Ground state of a quantum tree with eight Dirichlet ends

The wires are AB, AC, AD, CE, FH, GI, AO, BO, BO, DO, DO, EO, GO of length 1; CF, EG, FO of length 2. On each, the Hamiltonian is −d²/dx². At an end marked O, ψ = 0. At the vertices A to I, ψ is continuous and its outgoing slopes add up to zero. Bound the lowest level λ₁.

Bounds are rounded outwards (lower ones down, upper ones up), and the tabulated energies are rounded up. Gaps come from the printed bounds.

The total length is 19, and cutting FH or GI would isolate a part from O, so rearrangement onto an interval with one free end gives λ₁ ≥ π²/1444 ≥ 0.00683.

The torsion function w solves −w″ = 1. Its vertex values, named after the vertices, obey Σ(own − neighbour's)/ℓ = Σℓ/2, summed over a vertex's wires, of lengths ℓ:

4A − B − C − D = 2
−2A + 6B = 3
−2A + 5C − 2E − F = 4
−2A + 6D = 3
−2C + 5E − G = 4
−C + 4F − 2H = 5
−E + 5G − 2I = 4
−2F + 2H = 1
−2G + 2I = 1

So (A, B, C, D, E, F, G, H, I) = (285, 166, 524, 166, 397, 688, 369, 759, 440)/142.

wire | ℓ | w, with x from the first end | maximum | ∫w | ∫w²
AB | 1 | 285/142 − 24x/71 − x²/2 | 2.007 at A | 1.671 | 2.85
AC | 1 | 285/142 + 155x/71 − x²/2 | 3.690 at C | 2.932 | 8.83
AD | 1 | 285/142 − 24x/71 − x²/2 | 2.007 at A | 1.671 | 2.85
CE | 1 | 262/71 − 28x/71 − x²/2 | 3.690 at C | 3.326 | 11.13
CF | 2 | 262/71 + 112x/71 − x²/2 | 4.934 at x = 112/71 | 9.202 | 42.60
EG | 2 | 397/142 + 64x/71 − x²/2 | 3.202 at x = 64/71 | 6.061 | 18.42
FH | 1 | 344/71 + x − x²/2 | 5.345 at H | 5.178 | 26.84
GI | 1 | 369/142 + x − x²/2 | 3.099 at I | 2.932 | 8.62
AO | 1 | 285/142 − 107x/71 − x²/2 | 2.007 at A | 1.087 | 1.52
BO | 1 | 83/71 − 95x/142 − x²/2 | 1.169 at B | 0.668 | 0.56
BO | 1 | 83/71 − 95x/142 − x²/2 | 1.169 at B | 0.668 | 0.56
DO | 1 | 83/71 − 95x/142 − x²/2 | 1.169 at D | 0.668 | 0.56
DO | 1 | 83/71 − 95x/142 − x²/2 | 1.169 at D | 0.668 | 0.56
EO | 1 | 397/142 − 163x/71 − x²/2 | 2.796 at E | 1.481 | 2.85
FO | 2 | 344/71 − 101x/71 − x²/2 | 4.845 at F | 5.512 | 19.15
GO | 1 | 369/142 − 149x/71 − x²/2 | 2.599 at G | 1.383 | 2.48

For a positive function, the least value of −w″/w is a lower bound (Barta), so λ₁ ≥ 1/max w ≥ 0.1870. As a trial state, w gives λ₁ ≤ ∫w/∫w² ≈ 45.11/150.4, at most 0.3000.

Grounding one more vertex (ψ = 0 there) gives a lowest level of at most λ₂. The new torsion function peaks at 163/34 for A, 5.242 for B, 7/2 for C, 5.242 for D, 4.628 for E, 90/31 for F, 5.177 for G, 3.027 for H and 121/23 for I. With F grounded it has A = 99/62, B = 32/31, C = 72/31, D = 32/31, E = 137/62, G = 149/62, H = 1/2, I = 90/31 and peaks at I, so Barta gives λ₂ ≥ 0.344.

With more digits, the energy of w is 45.1080/150.385 ≈ 0.29995, and its variance is 19/150.385 − 0.29995² ≈ 0.036372. Temple's bound is 0.29995 − 0.036372/(0.344 − 0.29995), which leaves nothing. Each further step solves −v″ = w and replaces w by v. The table gives its energy and variance, and Temple's bound both with λ₂ ≥ 0.344 and with λ₂ ≥ 0.487, which an exact count of levels proves.

step | upper | variance | lower, with 0.344 | with 0.487 | smaller gap/upper | time so far
1 | 0.3000 | 0.036372 | no bound | 0.1054 | 65% | <1 ms
2 | 0.27216 | 0.001901 | 0.2456 | 0.2633 | 3.3% | 2 ms
3 | 0.26773 | 0.00039 | 0.2626 | 0.2659 | 0.68% | 4 ms
4 | 0.26658 | 0.000106 | 0.26521 | 0.26609 | 0.18% | 6 ms

With the bound on λ₂ at 1.83 times the last energy, this converges slowly. On a wire of length ℓ, a solution of energy k² is fixed by its end values, which allows an exact count. The number of levels below k² is Σ⌊kℓ/π⌋ plus the number of negative Gaussian pivots of the vertex matrix with diagonal Σ cot kℓ and off-diagonals −1/sin kℓ.

Here every kℓ is below π, so only the pivots count.

k | pivots, A to I | count
0.5158 | 7.05, 4.71, 3.47, 4.51, 2.91, 2.39, 3.63, 0.028, 0.0084 | 0
0.5159 | 7.05, 4.71, 3.47, 4.51, 2.91, 2.39, 3.62, 0.028, −0.0057 | 1

The count alone gives 0.26604 ≤ λ₁ ≤ 0.26616. The iteration's best lower bound is sharper, so in all 0.26609 ≤ λ₁ ≤ 0.26616.